A lower bound from an effective Hamiltonian: 5 electrons in 5 orbitals of Ti(CO)H with its C–O bond stretched to 1.60 Å

Ti(CO)H, bent to 120°, with its C–O bond stretched from 1.15 to 1.60 Å. It lies in the xy plane. Bond lengths in Å: Ti–C 1.97. We keep 5 electrons in 5 localized ROHF/def2-SVP orbitals of the doublet, and freeze the other 32. Filled in the mean field: 1 = πz(C–O), 2 = π(Ti–C). Half filled: 3 = d(Ti). Empty: 4 = π*(Ti–C), 5 = πz*(C–O).
H = Σ h_pq E_pq + ½ Σ (pq|rs) (E_pq E_rs − δ_qr E_ps), where E_pq = a†_p↑ a_q↑ + a†_p↓ a_q↓. It is defined by these rounded integrals, in millihartree, with h_pq = h_qp and (pq|rs) = (qp|rs) = (rs|pq). Any others are small, and are set to zero.
h11 = −1622, h22 = −1612, h33 = −1604, h44 = −1481, h55 = −1528, h13 = −23, h15 = −36, h24 = −10, h35 = −33
(11|11) = 574, (11|22) = 244, (11|33) = 176, (11|44) = 269, (11|55) = 428, (22|22) = 405, (22|33) = 399, (22|44) = 410, (22|55) = 353, (33|33) = 652, (33|44) = 427, (33|55) = 249, (44|44) = 442, (44|55) = 373, (55|55) = 530
(12|12) = 3, (13|13) = 7, (14|14) = 4, (15|15) = 129, (23|23) = 12, (24|24) = 143, (25|25) = 11, (34|34) = 14, (35|35) = 16, (45|45) = 13
(11|13) = −36, (11|15) = −124, (11|24) = −72, (11|35) = 39, (22|13) = 17, (22|15) = 64, (22|24) = 7, (22|35) = −10, (33|13) = 27, (33|15) = 36, (33|24) = 151, (33|35) = −65, (44|13) = 14, (44|15) = 55, (44|24) = 13, (44|35) = −14, (55|13) = −2, (55|15) = 47, (55|24) = −110, (55|35) = 36
(12|14) = −3, (12|23) = 2, (12|25) = 5, (12|45) = −6, (13|15) = 25, (13|24) = 7, (13|35) = −5, (14|25) = −5, (14|45) = 5, (15|24) = −25, (15|35) = −4, (23|34) = 12, (23|45) = −4, (24|35) = −38, (25|34) = −3, (25|45) = −11

The aim is a lower bound on the lowest doublet level of one symmetry from a small matrix. The search is for the few configurations that have to be treated exactly. The exact low levels and their states were computed first, by diagonalization. No proof relies on them, but they were used to pose the problem, and help to choose the symmetry, where to start, which bounds to try or keep and when to stop. A ket such as |2udu0⟩ is the normalized, spin-adapted configuration with those occupations n1, n2, …, where u and d are single electrons that raise and lower the running spin by ½ (Condon–Shortley phases, creators in orbital order). Numbers are shown rounded, so 0.00 need not be exactly zero, and bounds are rounded outwards. Any number whose inputs aren't all shown comes from unrounded values, and a list of the lowest or largest may stop within a tie.

Setting up
Every term of H conserves the parity of n2 + n4. E₁ ≤ E₂ ≤ … are the levels of H on the 39 doublet configurations of 5 electrons with n2 + n4 even.
Measure energies from ⟨22u00|H|22u00⟩ = 2h11 + 2h22 + h33 + (11|11) + (22|22) + 4(11|22) + 2(11|33) + 2(22|33) − 2(12|12) − (13|13) − (23|23) = −2·1622 − 2·1612 − 1604 + 574 + 405 + 4·244 + 2·176 + 2·399 − 2·3 − 7 − 12 = −4992. The mean field of |22u00⟩, F_pq = h_pq + Σ_r n_r [(pq|rr) − ½(pr|rq)], has F11 = −390.5, F22 = −329, F33 = −147, F44 = 150, F55 = 135, F13 = −13.5 and F35 = −32.5, with the rest at most 1.5 in size.
The lowest diagonal energies:
  |22u00⟩ at 0, |2020u⟩ at 137, |2udu0⟩ at 158.5, |u2d0u⟩ at 172.5, |2uud0⟩ at 291.5, |u2u0d⟩ at 303.5

Round 1
Gershgorin's theorem, with positive weights w, comes from a square (w_g c_f ± w_f c_g)² in the amplitudes of each two coupled configurations. Outside a chosen model space, it puts H above the diagonal matrix G_f = H_ff − R_f/w_f, with R_f = Σ |H_fg| w_g over the others outside. If the model space has m configurations, then by min-max level m + 1 is at least the lowest row G_f.
Take |22u00⟩ as the model space. To reach a target t, start at w = 1 and keep raising each weight to the first whole number above R_f/(H_ff − t).
Take the target t = −450, the best for the fold below of ten that were tried, each raised by bisection as far as limited weights allow. 10 rows fall short, the worst needing 844/622.5 = 1.4 for |u2d0u⟩, 955/753.5 = 1.3 for |u2u0d⟩ and 1174/847 = 1.4 for |u2200⟩. The weights settle at 8 for |u2200⟩; 7 for |u2d0u⟩, |u2u0d⟩, |uduud⟩ and |uu2d0⟩; 2 to 6 for 27 more; 1 elsewhere. For example:
  |u2200⟩: 397 − (263·7 to |uu2d0⟩ + 156·6 to |ud2u0⟩ + 3725 to 19 others)/8 = −416
Let i and j run over a model space, and on the span of the other configurations let H be at least a diagonal matrix with entries b_f > e. Completing the square in their amplitudes folds them into the effective Hamiltonian M_ij = H_ij − Σ_f H_if H_fj/(b_f − e) (Löwdin's partitioning). As H − e has no more negative eigenvalues than M − e, and M falls as e rises, level k is at least the lesser of e and M's k-th eigenvalue.
Fold into |22u00⟩, with b_f = G_f and e = −463. This e is a round value near the best one, which was found numerically. The largest terms:
  |2u0du⟩: coupling −52; H_ff = 714, b_f − e = 227
  |20u20⟩: coupling 143; H_ff = 451, b_f − e = 192
  |0220u⟩: coupling −25; H_ff = 838, b_f − e = 19
  |02u02⟩: coupling 129; H_ff = 701, b_f − e = 59
Then:
  M11 = 0 − 129²/59 − 143²/192 − 25²/19 − … = −463.805
So E₁ ≥ −463.9.
A configuration with the coupling v to M's eigenvector costs the bound v²/(b_f − e), against a second-order estimate of v²/(H_ff − e). Moving it into the model space should save about the difference, but moving in a low configuration may instead raise every b_f.
Candidates:
  |20u20⟩: H_ff = 451, v = 143, cost 106, estimate 22
  |u2200⟩: H_ff = 397, v = 0, cost 0, estimate 0
  |u2d0u⟩: H_ff = 172.5, v = −6.4, cost 0.82, estimate 0.064
  |02u02⟩: H_ff = 701, v = 129, cost 282, estimate 14
Moving in each one, with a new scan of the targets for each:
  |20u20⟩, with t = −450: E₁ ≥ −457
  |u2200⟩, with t = −350: E₁ ≥ −478
  |u2d0u⟩, with t = −400: E₁ ≥ −436
  |02u02⟩, with t = −410: E₁ ≥ −451

Round 2
Take |22u00⟩ and |u2d0u⟩ as the model space.
Take the target t = −400. Nine rows fall short, the worst needing 953/723.5 = 1.3 for |uduud⟩, 1083/797 = 1.4 for |u2200⟩ and 1394/1085.5 = 1.3 for |uu2d0⟩. The weights settle at 8 for |u2200⟩; 7 for |uduud⟩ and |uu2d0⟩; 2 to 6 for 28 more; 1 elsewhere. For example:
  |u2200⟩: 397 − (263.3·7 to |uu2d0⟩ + 156·6 to |ud2u0⟩ + 3034 to 18 others)/8 = −330
Fold into |22u00⟩ and |u2d0u⟩, with b_f = G_f and e = −436. The largest terms:
  |20u20⟩: couplings 143, 0; H_ff = 451, b_f − e = 159
  |u2200⟩: couplings 0, 91; H_ff = 397, b_f − e = 106
  |u2u0d⟩: couplings 1.2, 98; H_ff = 303.5, b_f − e = 49
  |u0d2u⟩: couplings 0, 143; H_ff = 612.5, b_f − e = 133
  |02u02⟩: couplings 129, −117; H_ff = 701, b_f − e = 284
Then:
  M11 = 0 − 143²/159 − 129²/284 − 52²/229 − … = −231.9
  M22 = 172.5 − 98²/49 − 143²/133 − 91²/106 − … = −407.9
  M12 = −6.4 + 129·117/284 + 25·51/106 + 17·50/138 + … = 74.0
M's lower triangle:
  |22u00⟩: −231.94
  |u2d0u⟩: 74.0, −407.9
Its eigenvalues are −434.9 and −205.0. So E₁ ≥ −436.
The eigenvector for E₁ is (−0.34, 0.94). Candidates:
  |u2200⟩: H_ff = 397, v = 85.7, cost 69, estimate 8.8
  |u2u0d⟩: H_ff = 303.5, v = 92, cost 171, estimate 11
  |uu2d0⟩: H_ff = 685.5, v = 34, cost 15, estimate 1.0
  |u0d2u⟩: H_ff = 612.5, v = 134, cost 136, estimate 17
  |02u02⟩: H_ff = 701, v = −154, cost 83, estimate 21
Moving in each pair, with a new scan of the targets for each:
  |u2200⟩ and |u2u0d⟩, with t = −290: E₁ ≥ −382
  |u2200⟩ and |uu2d0⟩, with t = −270: E₁ ≥ −368
  |u2200⟩ and |u0d2u⟩, with t = 0.2 H_ff − 350: E₁ ≥ −423
  |u2200⟩ and |02u02⟩, with t = −300: E₁ ≥ −420
  |u2u0d⟩ and |uu2d0⟩, with t = −270: E₁ ≥ −409
  |u2u0d⟩ and |u0d2u⟩, with t = −340: E₁ ≥ −439
  |u2u0d⟩ and |02u02⟩, with t = 0.2 H_ff − 400: E₁ ≥ −397
  |uu2d0⟩ and |u0d2u⟩, with t = 0.3 H_ff − 400: E₁ ≥ −421
  |uu2d0⟩ and |02u02⟩, with t = 0.3 H_ff − 390: E₁ ≥ −416
  |u0d2u⟩ and |02u02⟩, with t = 0.2 H_ff − 420: E₁ ≥ −426

Round 3
Take |22u00⟩, |u2d0u⟩, |u2200⟩ and |uu2d0⟩ as the model space.
Take the target t = −270. Nine rows fall short, the worst needing 707/573.5 = 1.2 for |u2u0d⟩, 757/592.5 = 1.3 for |ududu⟩ and 911/593.5 = 1.5 for |uduud⟩. The weights settle at 8 for |uduud⟩; 7 for |ududu⟩ and |uudud⟩; 6 for |u2u0d⟩, |2200u⟩, |uuddu⟩ and |uuudd⟩; 2 to 5 for 23 more; 1 elsewhere. For example:
  |uduud⟩: 323.5 − (161.7·6 to |uuudd⟩ + 112.6·7 to |uudud⟩ + 2840 to 25 others)/8 = −251
Fold into |22u00⟩, |u2d0u⟩, |u2200⟩ and |uu2d0⟩, with b_f = G_f and e = −368. The largest terms:
  |u2u0d⟩: couplings 1.2, 98, −97, −53; H_ff = 303.5, b_f − e = 123
  |ud2u0⟩: couplings 4.9, −15, −156, −120; H_ff = 544.5, b_f − e = 252
  |uuudd⟩: couplings −28, 0, 49, 96; H_ff = 544, b_f − e = 116
  |u0220⟩: couplings 0, 0, 143, 274; H_ff = 853, b_f − e = 162
  |0220u⟩: couplings −25, 51, 164, −31; H_ff = 838, b_f − e = 176
  |02u02⟩: couplings 129, −117, 4, 0; H_ff = 701, b_f − e = 180
Then:
  M11 = 0 − 129²/180 − 143²/291 − 52²/147 − … = −204.4
  M22 = 172.5 − 98²/123 − 117²/180 − 143²/314 − … = −117.5
  M33 = 397 − 164²/176 − 143²/162 − 156²/252 − … = −107.1
  M44 = 685.5 − 274²/162 − 96²/116 − 85²/113 − … = −123.8
  M34 = 263.3 − 143·274/162 − 156·120/252 − 97·53/123 + … = −124.1
M's lower triangle:
  |22u00⟩: −204.4
  |u2d0u⟩: 99.0, −117.54
  |u2200⟩: 37.55, 137.5, −107.1
  |uu2d0⟩: 5.1, 98.1, −124.13, −123.8
Its eigenvalues are −363.8, −237.5, −13.3 and 61.8. So E₁ ≥ −368.
The eigenvector for E₁ is (−0.23, 0.61, −0.55, −0.53). Candidates:
  |u2u0d⟩: H_ff = 303.5, v = 140, cost 160, estimate 29
  |uuddu⟩: H_ff = 454.5, v = 97, cost 83, estimate 11
  |uduud⟩: H_ff = 323.5, v = 3.2, cost 0.088, estimate 0.015
  |ududu⟩: H_ff = 322.5, v = 24.8, cost 4.3, estimate 0.89
  |u0220⟩: H_ff = 853, v = −223, cost 306, estimate 41
Moving in each pair, with a new scan of the targets for each:
  |u2u0d⟩ and |uuddu⟩, with t = −190: E₁ ≥ −297
  |u2u0d⟩ and |uduud⟩, with t = −160: E₁ ≥ −303
  |u2u0d⟩ and |ududu⟩, with t = −200: E₁ ≥ −321
  |u2u0d⟩ and |u0220⟩, with t = −230: E₁ ≥ −324
  |uuddu⟩ and |uduud⟩, with t = −170: E₁ ≥ −295
  |uuddu⟩ and |ududu⟩, with t = −190: E₁ ≥ −292
  |uuddu⟩ and |u0220⟩, with t = −200: E₁ ≥ −291
  |uduud⟩ and |ududu⟩, with t = −170: E₁ ≥ −292
  |uduud⟩ and |u0220⟩, with t = −190: E₁ ≥ −312
  |ududu⟩ and |u0220⟩, with t = −220: E₁ ≥ −321

Round 4
Take |22u00⟩, |u2d0u⟩, |u2200⟩, |uu2d0⟩, |uuddu⟩ and |u0220⟩ as the model space.
Take the target t = −200. 11 rows fall short, the worst needing 447/358.5 = 1.2 for |2udu0⟩, 704/503.5 = 1.4 for |u2u0d⟩ and 823/523.5 = 1.6 for |uduud⟩. The weights settle at 8 for |uduud⟩; 7 for |2udu0⟩, |u2u0d⟩ and |uudud⟩; 2 to 6 for 25 more; 1 elsewhere. For example:
  |uduud⟩: 323.5 − (161.7·6 to |uuudd⟩ + 112.6·7 to |uudud⟩ + 2369 to 23 others)/8 = −192
Fold into |22u00⟩, |u2d0u⟩, |u2200⟩, |uu2d0⟩, |uuddu⟩ and |u0220⟩, with b_f = G_f and e = −291. The largest terms:
  |u2u0d⟩: couplings 1.2, 98, −97, −53, −3.9, 0; H_ff = 303.5, b_f − e = 91
  |ud2u0⟩: couplings 4.9, −15, −156, −120, 15, −154; H_ff = 544.5, b_f − e = 158
  |uuudd⟩: couplings −28, 0, 49, 96, 44, 54; H_ff = 544, b_f − e = 103
  |ududu⟩: couplings −15, 7.4, −16, −15, 116, −21; H_ff = 322.5, b_f − e = 110
  |u0d2u⟩: couplings 0, 143, 0, 30, 24, 97; H_ff = 612.5, b_f − e = 163
  |0220u⟩: couplings −25, 51, 164, −31, −12, 0; H_ff = 838, b_f − e = 96
  |02u02⟩: couplings 129, −117, 4, 0, −22, 0; H_ff = 701, b_f − e = 263
Then:
  M11 = 0 − 143²/255 − 129²/263 − 52²/108 − … = −194.1
  M22 = 172.5 − 143²/163 − 98²/91 − 117²/263 − … = −179.6
  M33 = 397 − 164²/96 − 156²/158 − 97²/91 − … = −186.9
  M44 = 685.5 − 120²/158 − 96²/103 − 82.5²/190 − … = 341.3
  M46 = 274.3 − 120·154/158 − 96·54/103 − 55.5·107/141 + … = 57.8
M's lower triangle:
  |22u00⟩: −194.14
  |u2d0u⟩: 71.87, −179.58
  |u2200⟩: 68.17, 101.75, −186.88
  |uu2d0⟩: 19.57, 64.0, 102.36, 341.3
  |uuddu⟩: 65.1, −15.14, −33.55, −116.3, 104.8
  |u0220⟩: 23.05, −97.15, −53.7, 57.8, −44.7, 473.5
Its lowest eigenvalues are −287.5, −276.8, −75.65, 78.8 and 401.5. So E₁ ≥ −291.

A trial state for E₁
Let ψ be the normalized lowest state in a trial space of selected configurations, with the mean μ (an upper bound), the residual r = (H − μ)ψ and the variance σ² = |r|². Select |22u00⟩, |u2d0u⟩, |u2200⟩, |uu2d0⟩, |uuddu⟩ and |u0220⟩. Then μ = −1.06 and σ² = 40700. Here ψ = 1.00|22u00⟩ + 0.04|uuddu⟩ + 0.03|u2d0u⟩ + 0.02|uu2d0⟩ − 0.02|u2200⟩ + ….

Result
So E₁ lies in [−291, −1], a window of 290. Diagonalization gives E₁ = −82.0 and E₂ = 5 (computed).

A second case: 5 electrons in 4 orbitals of Ti(CO)H

Ti(CO)H, bent to 120°. It lies in the xy plane. Bond lengths in Å: Ti–C 1.97; C–O 1.15. We keep 5 electrons in 4 localized ROHF/def2-SVP orbitals of the doublet, and freeze the other 32. Filled in the mean field: 1 = πz(C–O), 2 = π(Ti–C). Half filled: 3 = d(Ti). Empty: 4 = πz*(C–O).
Now H has these integrals:
h11 = −1890, h22 = −1565, h33 = −1640, h44 = −1506, h13 = −11, h14 = −12, h34 = −23
(11|11) = 624, (11|22) = 232, (11|33) = 201, (11|44) = 519, (22|22) = 403, (22|33) = 446, (22|44) = 293, (33|33) = 614, (33|44) = 266, (44|44) = 556
(12|12) = 2, (13|13) = 7, (14|14) = 140, (23|23) = 19, (24|24) = 6, (34|34) = 28
(11|13) = −34, (11|14) = −103, (11|34) = 59, (22|13) = 14, (22|14) = 41, (22|34) = −34, (33|13) = 18, (33|14) = 33, (33|34) = −78, (44|13) = −6, (44|14) = 20, (44|34) = 52
(12|23) = 2, (12|24) = 3, (13|14) = 28, (13|34) = −5, (14|34) = −5, (23|24) = −1

The aim is a lower bound on the lowest doublet level of one symmetry from a small matrix. The search is for the few configurations that have to be treated exactly. Again the exact levels and states were used to pose the problem, and help to choose the symmetry, where to start, which bounds to try or keep and when to stop.

Setting up
Every term of H conserves the parity of n2. E₁ ≤ E₂ ≤ … are the levels of H on the 11 doublet configurations of 5 electrons with n2 even.
Measure energies from ⟨22u0|H|22u0⟩ = 2h11 + 2h22 + h33 + (11|11) + (22|22) + 4(11|22) + 2(11|33) + 2(22|33) − 2(12|12) − (13|13) − (23|23) = −2·1890 − 2·1565 − 1640 + 624 + 403 + 4·232 + 2·201 + 2·446 − 2·2 − 7 − 19 = −5331. The mean field of |22u0⟩ has F11 = −606.5, F22 = −263.5, F33 = −65, F44 = 224, F13 = −10 and F34 = −39, with the rest at most 0.5 in size.
The lowest diagonal energies:
  |22u0⟩ at 0, |202u⟩ at 195, |220u⟩ at 344, |u2du⟩ at 392

Round 1
Take |22u0⟩ as the model space. Equal weights give:
  |202u⟩: 195 − (41 to |20u2⟩ + 24 to |u022⟩ + 19 to |220u⟩ + 7.8 to 3 others) = 103
  |220u⟩: 344 − (32 to |u2du⟩ + 28 to |02u2⟩ + 19 to |202u⟩ + 35 to 5 others) = 230
  |u2du⟩: 392 − (117 to |u220⟩ + 97 to |u2ud⟩ + 81 to |02u2⟩ + 114 to 6 others) = −17
The other seven rows are at least 136. So E₂ ≥ −17. Ten targets for unequal weights were also tried in the fold below, but gain little or nothing.
Fold into |22u0⟩, with b_f = G_f and e = −31. This e is a round value near the best one, which was found numerically. The largest terms:
  |u2ud⟩: coupling 3.7; H_ff = 546, b_f − e = 168
  |u2du⟩: coupling −4.9; H_ff = 392, b_f − e = 14
  |022u⟩: coupling −28; H_ff = 1262, b_f − e = 974
  |02u2⟩: coupling 140; H_ff = 1045, b_f − e = 681
Then:
  M11 = 0 − 140²/681 − 4.9²/14 − 28²/974 − … = −31.51
So E₁ ≥ −31.6.
Candidates:
  |220u⟩: H_ff = 344, v = 0, cost 0, estimate 0
  |202u⟩: H_ff = 195, v = 1, cost 0.007, estimate 0.004
  |u2du⟩: H_ff = 392, v = −4.95, cost 1.7, estimate 0.058
  |02u2⟩: H_ff = 1045, v = 140, cost 29, estimate 18
Moving in each one, with a new scan of the targets for each, but keeping equal weights where they do nearly as well:
  |220u⟩, with equal weights: E₁ ≥ −29.27
  |202u⟩, with equal weights: E₁ ≥ −31.19
  |u2du⟩, with equal weights: E₁ ≥ −27.08
  |02u2⟩, with equal weights: E₁ ≥ −22.92

Round 2
Take |22u0⟩ and |02u2⟩ as the model space. Equal weights give:
  |202u⟩: 195 − (41 to |20u2⟩ + 24 to |u022⟩ + 19 to |220u⟩ + 7.8 to 3 others) = 103
  |220u⟩: 344 − (32 to |u2du⟩ + 19 to |202u⟩ + 16 to |u202⟩ + 19 to 4 others) = 258
  |u2du⟩: 392 − (117 to |u220⟩ + 97 to |u2ud⟩ + 42 to |022u⟩ + 72 to 5 others) = 64
The other six rows are at least 220. So E₃ ≥ 64.
Fold into |22u0⟩ and |02u2⟩, with b_f = G_f and e = −22.92. The largest terms:
  |220u⟩: couplings 0, −28; H_ff = 344, b_f − e = 281
  |u2ud⟩: couplings 3.7, −153; H_ff = 546, b_f − e = 313
  |u2du⟩: couplings −4.9, −81; H_ff = 392, b_f − e = 87
  |u202⟩: couplings 5, 8; H_ff = 778, b_f − e = 688
  |022u⟩: couplings −28, 116; H_ff = 1262, b_f − e = 1082
Then:
  M11 = 0 − 28²/1082 − 4.9²/87 − 6²/713 − … = −1.15
  M22 = 1045 − 81²/87 − 153²/313 − 116²/1082 − … = 878.97
  M12 = 140 − 4.9·81/87 + 28·116/1082 + 3.7·153/313 + … = 140.10
M's lower triangle:
  |22u0⟩: −1.15
  |02u2⟩: 140.10, 878.97
Its eigenvalues are −22.91 and 900.73. So E₁ ≥ −22.92.
The eigenvector for E₁ is (0.99, −0.15). Candidates:
  |220u⟩: H_ff = 344, v = 4.3, cost 0.066, estimate 0.050
  |202u⟩: H_ff = 195, v = 0.99, cost 0.008, estimate 0.004
  |u2ud⟩: H_ff = 546, v = 27, cost 2.4, estimate 1.3
  |u2du⟩: H_ff = 392, v = 7.6, cost 0.66, estimate 0.14
Moving in each one, with a new scan of the targets for each, but keeping equal weights where they do nearly as well:
  |220u⟩, with equal weights: E₁ ≥ −22.72
  |202u⟩, with equal weights: E₁ ≥ −22.89
  |u2ud⟩, with equal weights: E₁ ≥ −21.46
  |u2du⟩, with equal weights: E₁ ≥ −21.76

Round 3
Take |22u0⟩, |02u2⟩ and |u2ud⟩ as the model space. Equal weights give:
  |202u⟩: 195 − (41 to |20u2⟩ + 24 to |u022⟩ + 19 to |220u⟩ + 7.8 to 3 others) = 103
  |220u⟩: 344 − (32 to |u2du⟩ + 19 to |202u⟩ + 16 to |u202⟩ + 13 to 3 others) = 264
  |u2du⟩: 392 − (117 to |u220⟩ + 42 to |022u⟩ + 35 to |u202⟩ + 37 to 4 others) = 161
The other five rows are at least 354. So E₄ ≥ 103.
Fold into |22u0⟩, |02u2⟩ and |u2ud⟩, with b_f = G_f and e = −21.46. The largest terms:
  |220u⟩: couplings 0, −28, 6.1; H_ff = 344, b_f − e = 286
  |u220⟩: couplings 1, 5, −133; H_ff = 651, b_f − e = 376
  |u2du⟩: couplings −4.9, −81, 97; H_ff = 392, b_f − e = 183
  |u202⟩: couplings 5, 8, −8.6; H_ff = 778, b_f − e = 695
  |022u⟩: couplings −28, 116, −6.1; H_ff = 1262, b_f − e = 1087
Then:
  M11 = 0 − 28²/1087 − 4.9²/183 − 6²/715 − … = −0.95
  M22 = 1045 − 81²/183 − 116²/1087 − 28²/286 − … = 993.56
  M33 = 546 − 97²/183 − 133²/376 − 6.1²/286 − … = 446.86
  M23 = −153.09 + 81·97/183 + 5·133/376 + 116·6.1/1087 + … = −106.86
  M13 = 3.67 + 4.9·97/183 + 133/376 − 28·6.1/1087 + … = 6.53
M's lower triangle:
  |22u0⟩: −0.95
  |02u2⟩: 140.70, 993.56
  |u2ud⟩: 6.53, −106.86, 446.86
Its eigenvalues are −21.45, 429.00 and 1031.92. So E₁ ≥ −21.46.

A trial state for E₁
Select |22u0⟩, |02u2⟩ and |u2ud⟩. Then μ = −19.46 and σ² = 1980. Here ψ = 0.99|22u0⟩ − 0.14|02u2⟩ − 0.04|u2ud⟩.
The largest |r| are 43 on |022u⟩, 6.1 on |u220⟩ and 5.5 on |20u2⟩. Add all above 30, which takes the trial space from three to four configurations. Then μ = −20.9 and σ² = 196.

Result
So E₁ lies in [−21.46, −20.9], a window of 0.56. Diagonalization gives E₁ = −21.229 and E₂ = 188 (computed).